Temple's inequality for the Bose–Hubbard model on the complete bipartite graph of 3 + 4 sites

The bonds ⟨ij⟩ are 1–4, 1–5, 1–6, 1–7, 2–4, 2–5, 2–6, 2–7, 3–4, 3–5, 3–6, 3–7. N bosons have H = −Σ t(bᵢ†bⱼ + bⱼ†bᵢ) + Σ U nᵢ(nᵢ − 1)/2. Enclose the lowest eigenvalue E₀ for
  (a) N = 2; t = 3; U = 4
  (b) N = 2; t = 1; U = 6 on sites 1, 2, 3 and −1 elsewhere
  (c) N = 2; t = 1; U = 12

Bounds on energies and overlaps are rounded outwards (lower ones down, upper ones up). Percentages come from the rounded numbers as printed.

(a) Use the symmetric wavefunction ψ of the N positions, labelled by the sites' occupations. A hop from a site with n bosons then carries a factor n. No off-diagonal element is positive, so by Perron–Frobenius some ground state is nonnegative and has every symmetry. Up to the site permutations (4 5 6 7), (1 2), (1 3) and (4 5), the amplitudes (with their weights) are ψ₁ on 2000000 (3), ψ₂ on 1100000 (6), ψ₃ on 1001000 (24), ψ₄ on 0002000 (4), ψ₅ on 0001100 (12). The weight w counts the configurations that share an amplitude, times N!/Π nᵢ!. H is symmetric for the squared norm Σ wψ², and ⟨H⟩ = Σ wψ(Hψ)/Σ wψ². On the amplitudes, H acts as
  (Hψ)₁ = 4ψ₁ − 24ψ₃
  (Hψ)₂ = −24ψ₃
  (Hψ)₃ = −3ψ₁ − 6ψ₂ − 3ψ₄ − 9ψ₅
  (Hψ)₄ = −18ψ₃ + 4ψ₄
  (Hψ)₅ = −18ψ₃

Delete row and column 3. What is left maps (1, 1, 1, 1) to (4, 0, 4, 0), so none of its levels is below the smallest entry-by-entry ratio of the second vector to the first (Barta). By interlacing, the second level of these equations is at least β = 0. Then ⟨(H − E₀)(H − β)⟩ ≥ 0 gives E₀ ≥ ⟨H⟩ − σ²/(β − ⟨H⟩), for a state of variance σ² with ⟨H⟩ < β (Temple), while E₀ ≤ ⟨H⟩.

ψ = (3, 4, 3, 2, 3) has Hψ = (−60, −72, −66, −46, −54), and
  ⟨ψ|ψ⟩ = 27 + 96 + 216 + 16 + 108 = 463
  ⟨ψ|Hψ⟩ = −540 − 1728 − 4752 − 368 − 1944 = −9332
  ⟨Hψ|Hψ⟩ = 10800 + 31104 + 104544 + 8464 + 34992 = 189904
So ⟨H⟩ = −9332/463 ≤ −20.1555 and σ² = 189904/463 − (9332/463)² ≈ 3.9153. In terms of the three sums, Temple's bound is (β⟨ψ|Hψ⟩ − ⟨Hψ|Hψ⟩)/(β⟨ψ|ψ⟩ − ⟨ψ|Hψ⟩), so E₀ ≥ [−189904]/[9332] ≥ −20.3498.

ψ = (11, 13, 11, 8, 10) has Hψ = (−220, −264, −225, −166, −198), and
  ⟨ψ|ψ⟩ = 363 + 1014 + 2904 + 256 + 1200 = 5737
  ⟨ψ|Hψ⟩ = −7260 − 20592 − 59400 − 5312 − 23760 = −116324
  ⟨Hψ|Hψ⟩ = 145200 + 418176 + 1215000 + 110224 + 470448 = 2359048
So ⟨H⟩ = −116324/5737 ≤ −20.2761 and σ² = 2359048/5737 − (116324/5737)² ≈ 0.0786. Then E₀ ≥ [−2359048]/[116324] ≥ −20.2800. This state's squared overlap with the ground state is at least (β − ⟨H⟩)/(β − E₀) (Eckart), and so by the lower bound at least 0.999.

Hence −20.2800 ≤ E₀ ≤ −20.2761, a gap of 0.019% of the trial energy's depth below the best unsymmetrized configuration (at 0). Numerically (uncertified) E₀ ≈ −20.27909, so the upper bound has 77% of the slack.

(b) Now
  (Hψ)₁ = 6ψ₁ − 8ψ₃
  (Hψ)₂ = −8ψ₃
  (Hψ)₃ = −ψ₁ − 2ψ₂ − ψ₄ − 3ψ₅
  (Hψ)₄ = −6ψ₃ − ψ₄
  (Hψ)₅ = −6ψ₃

Delete row and column 3. What is left maps (1, 1, 1, 1) to (6, 0, −1, 0), so β = −1.

ψ = (2, 4, 3, 3, 3) has Hψ = (−12, −24, −22, −21, −18), and
  ⟨ψ|ψ⟩ = 12 + 96 + 216 + 36 + 108 = 468
  ⟨ψ|Hψ⟩ = −72 − 576 − 1584 − 252 − 648 = −3132
  ⟨Hψ|Hψ⟩ = 432 + 3456 + 11616 + 1764 + 3888 = 21156
So ⟨H⟩ = −3132/468 = −87/13 ≤ −6.6923 and σ² = 21156/468 − (3132/468)² ≈ 0.4181. Then E₀ ≥ [3132 − 21156]/[−468 + 3132] = −751/111 ≥ −6.7658.

ψ = (7, 13, 11, 11, 10) has Hψ = (−46, −88, −74, −77, −66), and
  ⟨ψ|ψ⟩ = 147 + 1014 + 2904 + 484 + 1200 = 5749
  ⟨ψ|Hψ⟩ = −966 − 6864 − 19536 − 3388 − 7920 = −38674
  ⟨Hψ|Hψ⟩ = 6348 + 46464 + 131424 + 23716 + 52272 = 260224
So ⟨H⟩ = −38674/5749 ≤ −6.7270 and σ² = 260224/5749 − (38674/5749)² ≈ 0.0106. Then E₀ ≥ [38674 − 260224]/[−5749 + 38674] = −2954/439 ≥ −6.7290. This state's squared overlap with the ground state is at least 0.999.

Hence −6.7290 ≤ E₀ ≤ −6.7270, a gap of 0.035% of the trial energy's depth below the best unsymmetrized configuration (at −1). Numerically E₀ ≈ −6.72877, so the upper bound has 89% of the slack.

(c) Now
  (Hψ)₁ = 12ψ₁ − 8ψ₃
  (Hψ)₂ = −8ψ₃
  (Hψ)₃ = −ψ₁ − 2ψ₂ − ψ₄ − 3ψ₅
  (Hψ)₄ = −6ψ₃ + 12ψ₄
  (Hψ)₅ = −6ψ₃

Delete row and column 3. What is left maps (1, 1, 1, 1) to (12, 0, 12, 0), so β = 0.

ψ = (1, 4, 3, 1, 3) has Hψ = (−12, −24, −19, −6, −18), and
  ⟨ψ|ψ⟩ = 3 + 96 + 216 + 4 + 108 = 427
  ⟨ψ|Hψ⟩ = −36 − 576 − 1368 − 24 − 648 = −2652
  ⟨Hψ|Hψ⟩ = 432 + 3456 + 8664 + 144 + 3888 = 16584
So ⟨H⟩ = −2652/427 ≤ −6.2107 and σ² = 16584/427 − (2652/427)² ≈ 0.2647. Then E₀ ≥ [−16584]/[2652] = −1382/221 ≥ −6.2534.

ψ = (4, 12, 9, 3, 9) has Hψ = (−24, −72, −58, −18, −54), and
  ⟨ψ|ψ⟩ = 48 + 864 + 1944 + 36 + 972 = 3864
  ⟨ψ|Hψ⟩ = −288 − 5184 − 12528 − 216 − 5832 = −24048
  ⟨Hψ|Hψ⟩ = 1728 + 31104 + 80736 + 1296 + 34992 = 149856
So ⟨H⟩ = −24048/3864 = −1002/161 ≤ −6.2236 and σ² = 149856/3864 − (24048/3864)² ≈ 0.0494. Then E₀ ≥ [−149856]/[24048] = −3122/501 ≥ −6.2316. This state's squared overlap with the ground state is at least 0.998.

Hence −6.2316 ≤ E₀ ≤ −6.2236, a gap of 0.13% of the trial energy's depth below the best unsymmetrized configuration (at 0). Numerically E₀ ≈ −6.22762, so the upper bound has 50% of the slack.